Ising model on the cubic lattice of linked octahedra: how to share the energy among clusters

The infinite cubic lattice of linked octahedra consists of the integer points (x, y, z) with exactly two coordinates divisible by 3, with metric R² = x² + y² + z². Each site has a spin σ = ±1, and H = Σ J σᵢσⱼ − Σ h σᵢ, counting each pair once, with couplings labelled by symmetry class.

class | R² | example | pairs per site
1 | 1 | (1,0,0) to (2,0,0) | 1/2
2 | 2 | (1,0,0) to (0,1,0) | 2

Bound the ground-state energy per site, E₀, for (J₁, J₂, h) = (5, 1, 1), (4, 1, 5) and (−4, 3, 3).

With spatial averages M = ⟨σ⟩ and C = ⟨σᵢσⱼ⟩, the energy per site is E = (1/2)J₁C₁ + 2J₂C₂ − hM. If a cluster's energy ε averages to E over its symmetry images, then E₀ ≥ min ε. Equal shares divide each coefficient by the number of such terms in the cluster. Optimized shares, from a linear program, move weight between terms that are congruent under the lattice's symmetries. Consistent marginals also allow differences of congruent products that are not in H, which average to zero too. Every bound is checked exactly on all states. The clusters need not be nested, and a site's letter also stands for its value.

sites | cluster | terms in M, C₁, C₂ | states up to symmetry
4 | a (1,0,0), b (2,0,0), c (0,1,0), d (0,0,1) | 4, 1, 3 | 12
5 | a (0,−1,0), b (1,0,0), c (2,0,0), d (0,1,0), e (0,0,1) | 5, 1, 5 | 24
10 | a (0,0,−1), b (3,0,−1), c (0,−1,0), d (3,−1,0), e (1,0,0), f (2,0,0), g (0,1,0), k (3,1,0), l (0,0,1), m (3,0,1) | 10, 1, 16 | 123
12 | a (0,0,−1), b (3,0,−1), c (0,−1,0), d (3,−1,0), e (−1,0,0), f (1,0,0), g (2,0,0), k (4,0,0), l (0,1,0), m (3,1,0), o (0,0,1), p (3,0,1) | 12, 1, 24 | 466

The 4-site cluster can be checked by hand. The table below lists its states up to symmetry, with their sums of the terms in M, C₁, C₂, and their energies.
For (5, 1, 1), equal shares for (M, C₁, C₂) are (−1/4, 5/2, 2/3), which gives ε₁ ≥ −11/3. Adding (1/4)(c + d) − (1/4)b − (1/4)a, which averages to 0, gives ε₁′ ≥ −19/6.
For (4, 1, 5), equal shares are (−5/4, 2, 2/3), which gives ε₂ ≥ −31/6. Adding (3/4)(c + d) − (3/4)b − (3/4)a + (1/3)cd − (1/6)(ac + ad), which averages to 0, gives ε₂′ ≥ −3.
For (−4, 3, 3), equal shares are (−3/4, −2, 2), which gives ε₃ ≥ −11/2. Adding −(1/4)(c + d) + (1/2)a, which averages to 0, gives ε₃′ ≥ −5.

abcd | sums of its terms | 12ε₁ | 6ε₁′ | 12ε₂ | ε₂′ | 4ε₃ | 2ε₃′
++++ | 4, 1, 3 | 42 | 21 | −12 | −1 | 4 | 2
+++− | 2, 1, −1 | 16 | 5 | −14 | −3 | −22 | −10
++−− | 0, 1, −1 | 22 | 5 | 16 | −1 | −16 | −6
+−++ | 2, −1, 3 | −12 | −3 | −30 | −1 | 26 | 13
+−+− | 0, −1, −1 | −38 | −19 | −32 | −3 | 0 | 1
+−−− | −2, −1, −1 | −32 | −19 | −2 | −1 | 6 | 5
−+++ | 2, −1, −1 | −44 | −19 | −62 | −3 | −6 | −5
−++− | 0, −1, −1 | −38 | −19 | −32 | −3 | 0 | −1
−+−− | −2, −1, 3 | 0 | −3 | 30 | 1 | 38 | 19
−−++ | 0, 1, −1 | 22 | 17 | 16 | 5 | −16 | −10
−−+− | −2, 1, −1 | 28 | 17 | 46 | 5 | −10 | −6
−−−− | −4, 1, 3 | 66 | 33 | 108 | 9 | 28 | 14

For (5, 1, 1), take σ = −1 only at (0,0,−1), (−1,0,0), (2,0,0), (0,2,0), (0,0,1), (0,1,3), with periods (3,3,0), (3,0,3), (0,3,3) (12-site cell). Its moments (M, C₁, C₂) are (0, −1, −1/3), so E₀ ≤ −19/6. The table gives a lowest state of each cluster under equal shares, and its lower bounds. Gaps, in brackets, are relative to the ordering energy (a uniformly random configuration’s energy minus this one’s), 19/6. Consistent marginals gain nothing over optimized shares on these clusters.

sites | lowest state | equal | optimized
4 | −+++ | −11/3 (16%) | −19/6
5 | +−++− | −39/10 (23%) | −19/6
10 | ++−−+−−−++ | −7/2 (11%) | −19/6
12 | +++−−−+++−++ | −7/2 (11%) | −19/6

So E₀ = −19/6. On 4 sites equal shares pick −+++, which, averaged over the cluster's symmetries, gives ⟨a⟩ = −1 but ⟨c⟩ = 1, although these are congruent.

For (4, 1, 5), take σ = −1 only at (0,0,−1), (0,2,0), (0,0,1), (0,1,3), with periods (3,3,0), (3,0,3), (0,3,3) (12-site cell). Its moments are (1/3, −1/3, −1/3), so E₀ ≤ −3. Gaps, in brackets, are relative to the ordering energy, 3. Consistent marginals gain nothing over optimized shares on these clusters.

sites | lowest state | equal | optimized
4 | −+++ | −31/6 (72%) | −3
5 | +−+++ | −27/5 (80%) | −3
10 | +++++−++++ | −5 (67%) | −3
12 | ++++++−+++++ | −29/6 (61%) | −3

So E₀ = −3.

For (−4, 3, 3), take σ = −1 only where z ≡ 1, 2 mod 3 (6-site cell). Its moments are (1/3, 1, −1/3), so E₀ ≤ −5. Gaps, in brackets, are relative to the ordering energy, 5. Consistent marginals gain nothing over optimized shares on these clusters. An entry “same” repeats the bound to its left.

sites | lowest state | equal | optimized
4 | +++− | −11/2 (10%) | −5
5 | −++−+ | −31/5 (24%) | −5
10 | ++−−++−−++ | −28/5 (12%) | −5
12 | ++++−−−−++++ | −5 | same

So E₀ = −5.

The linear programs for the two largest clusters took 0.06 s on 10 sites and 0.2 s on 12 sites.